Anticommutators of three-fermion operators for the Hubbard model on a graph of ten sites and ten bonds

The number of electrons is free. H is the hopping below for each spin, plus U(n↑ − ½)(n↓ − ½) on each site. Enclose the lowest eigenvalue E₀ for
  (a) the hopping (−c₁†c₂ − c₂†c₃ − 4c₂†c₄ − c₄†c₅ − 4c₄†c₆ − c₅†c₇ − 3c₆†c₈ − c₇†c₉ − 3c₇†c₁₀ − 4c₈†c₁₀ + h.c.), with U = 8, 8, 8, 32, 8, 8, 32, 8, 8, 8 site by site
  (b) the hopping (−3c₁†c₂ − 3c₂†c₃ − 2c₂†c₄ − 3c₄†c₅ − 3c₄†c₆ − 2c₅†c₇ − 3c₆†c₈ − 3c₇†c₉ − 3c₇†c₁₀ − 4c₈†c₁₀ + h.c.), with U = 8, 24, 8, 24, 24, 8, 24, 24, 24, 8 site by site
  (c) the hopping (−c₁†c₂ − c₂†c₃ − 4c₂†c₄ − 4c₄†c₅ − 3c₄†c₆ − 3c₅†c₇ − 4c₆†c₈ − 4c₇†c₉ − 3c₇†c₁₀ − 3c₈†c₁₀ + h.c.), with U = 24, 24, 24, 8, 24, 24, 8, 24, 24, 24 site by site

Bounds are rounded outwards (lower ones down, upper ones up). Percentages come from the rounded numbers as printed.

(a) For the annihilator χ of one site and spin, let ζ = 2n − 1 for the opposite spin there. Let η be (U/8)ζχ plus each neighbour's annihilator times a share of that bond's hopping. Then η†η + ηη† is the number r², the sum of the squared coefficients. With A = rχ + η and B = rχ − η, A†A + BB† = 2r(r + K), where K is the site's shares of the bonds plus half its interaction. So K ≥ −r. Take
  at c₁, η = ζc₁ − (1/2)c₂, r² = 1 + 1/4 = 5/4
  at c₂, η = ζc₂ − (1/2)c₁ − (1/2)c₃ − c₄, r² = 1 + 1/4 + 1/4 + 1 = 5/2
  at c₃, η = ζc₃ − (1/2)c₂, r² = 1 + 1/4 = 5/4
  at c₄, η = 4ζc₄ − 3c₂ − c₅ − 3c₆, r² = 16 + 9 + 1 + 9 = 35
  at c₅, η = ζc₅, r² = 1
  at c₆, η = ζc₆ − c₄ − c₈, r² = 1 + 1 + 1 = 3
  at c₇, η = 4ζc₇ − c₅ − c₉ − 2c₁₀, r² = 16 + 1 + 1 + 4 = 22
  at c₈, η = ζc₈ − 2c₆ − (5/2)c₁₀, r² = 1 + 4 + 25/4 = 45/4
  at c₉, η = ζc₉, r² = 1
  at c₁₀, η = ζc₁₀ − c₇ − (3/2)c₈, r² = 1 + 1 + 9/4 = 17/4
Each bond's two shares add up to its hopping, so H is the sum of the K over sites and spins, and E₀ ≥ −2(√5/2 + √10/2 + √5/2 + √35 + 1 + √3 + √22 + 3√5/2 + 1 + √17/2) ≥ −47.1429.

For an upper bound, use a product of dimers, between which hopping has mean 0. A dimer with hopping t and repulsions U and U′ has the ground-state energy −√(4t² + (U + U′)²/16), and a lone electron has −U/4. Take the dimers 1–2, 4–6, 5–7 and 8–10, and one electron on each remaining site. Then E₀ ≤ −√(4 + 16) − √(64 + 100) − √(4 + 100) − √(64 + 16) − 2 − 2 = −4 − 6√5 − 2√26 − 2√41 ≤ −40.4206.

Hence −47.1429 ≤ E₀ ≤ −40.4206, a gap of 80% of the trial energy's depth below the level of separate atoms (at −32).

(b) Take
  at c₁, η = ζc₁ − (1/2)c₂, r² = 1 + 1/4 = 5/4
  at c₂, η = 3ζc₂ − (5/2)c₁ − (5/2)c₃ − c₄, r² = 9 + 25/4 + 25/4 + 1 = 45/2
  at c₃, η = ζc₃ − (1/2)c₂, r² = 1 + 1/4 = 5/4
  at c₄, η = 3ζc₄ − c₂ − (3/2)c₅ − 2c₆, r² = 9 + 1 + 9/4 + 4 = 65/4
  at c₅, η = 3ζc₅ − (3/2)c₄ − c₇, r² = 9 + 9/4 + 1 = 49/4
  at c₆, η = ζc₆ − c₄ − (1/2)c₈, r² = 1 + 1 + 1/4 = 9/4
  at c₇, η = 3ζc₇ − c₅ − (3/2)c₉ − 2c₁₀, r² = 9 + 1 + 9/4 + 4 = 65/4
  at c₈, η = 3ζc₈ − (5/2)c₆ − 3c₁₀, r² = 9 + 25/4 + 9 = 97/4
  at c₉, η = 3ζc₉ − (3/2)c₇, r² = 9 + 9/4 = 45/4
  at c₁₀, η = ζc₁₀ − c₇ − c₈, r² = 1 + 1 + 1 = 3
So E₀ ≥ −2(√5/2 + 3√10/2 + √5/2 + √65/2 + 7/2 + 3/2 + √65/2 + √97/2 + 3√5/2 + √3) = −10 − 2√3 − 5√5 − 3√10 − 2√65 − √97 ≥ −60.1047.

Take the dimers 1–2, 4–6, 7–9 and 8–10, and one electron on each remaining site. Then E₀ ≤ −√(36 + 64) − √(36 + 64) − √(36 + 144) − √(64 + 64) − 2 − 6 = −28 − 8√2 − 6√5 ≤ −52.7301.

Hence −60.1047 ≤ E₀ ≤ −52.7301, a gap of 84% of the trial energy's depth below the level of separate atoms (at −44).

(c) Take
  at c₁, η = 3ζc₁ − (1/2)c₂, r² = 9 + 1/4 = 37/4
  at c₂, η = 3ζc₂ − (1/2)c₁ − (1/2)c₃ − (5/2)c₄, r² = 9 + 1/4 + 1/4 + 25/4 = 63/4
  at c₃, η = 3ζc₃ − (1/2)c₂, r² = 9 + 1/4 = 37/4
  at c₄, η = ζc₄ − (3/2)c₂ − (3/2)c₅ − c₆, r² = 1 + 9/4 + 9/4 + 1 = 13/2
  at c₅, η = 3ζc₅ − (5/2)c₄ − 2c₇, r² = 9 + 25/4 + 4 = 77/4
  at c₆, η = 3ζc₆ − 2c₄ − 2c₈, r² = 9 + 4 + 4 = 17
  at c₇, η = ζc₇ − c₅ − (3/2)c₉ − c₁₀, r² = 1 + 1 + 9/4 + 1 = 21/4
  at c₈, η = 3ζc₈ − 2c₆ − (3/2)c₁₀, r² = 9 + 4 + 9/4 = 61/4
  at c₉, η = 3ζc₉ − (5/2)c₇, r² = 9 + 25/4 = 61/4
  at c₁₀, η = 3ζc₁₀ − 2c₇ − (3/2)c₈, r² = 9 + 4 + 9/4 = 61/4
So E₀ ≥ −2(√37/2 + 3√7/2 + √37/2 + √26/2 + √77/2 + √17 + √21/2 + √61/2 + √61/2 + √61/2) ≥ −70.2363.

Take the dimers 1–2, 4–5, 6–8 and 7–9, and one electron on each remaining site. Then E₀ ≤ −√(4 + 144) − √(64 + 64) − √(64 + 144) − √(64 + 64) − 6 − 6 = −12 − 16√2 − 4√13 − 2√37 ≤ −61.2151.

Hence −70.2363 ≤ E₀ ≤ −61.2151, a gap of 98% of the trial energy's depth below the level of separate atoms (at −52).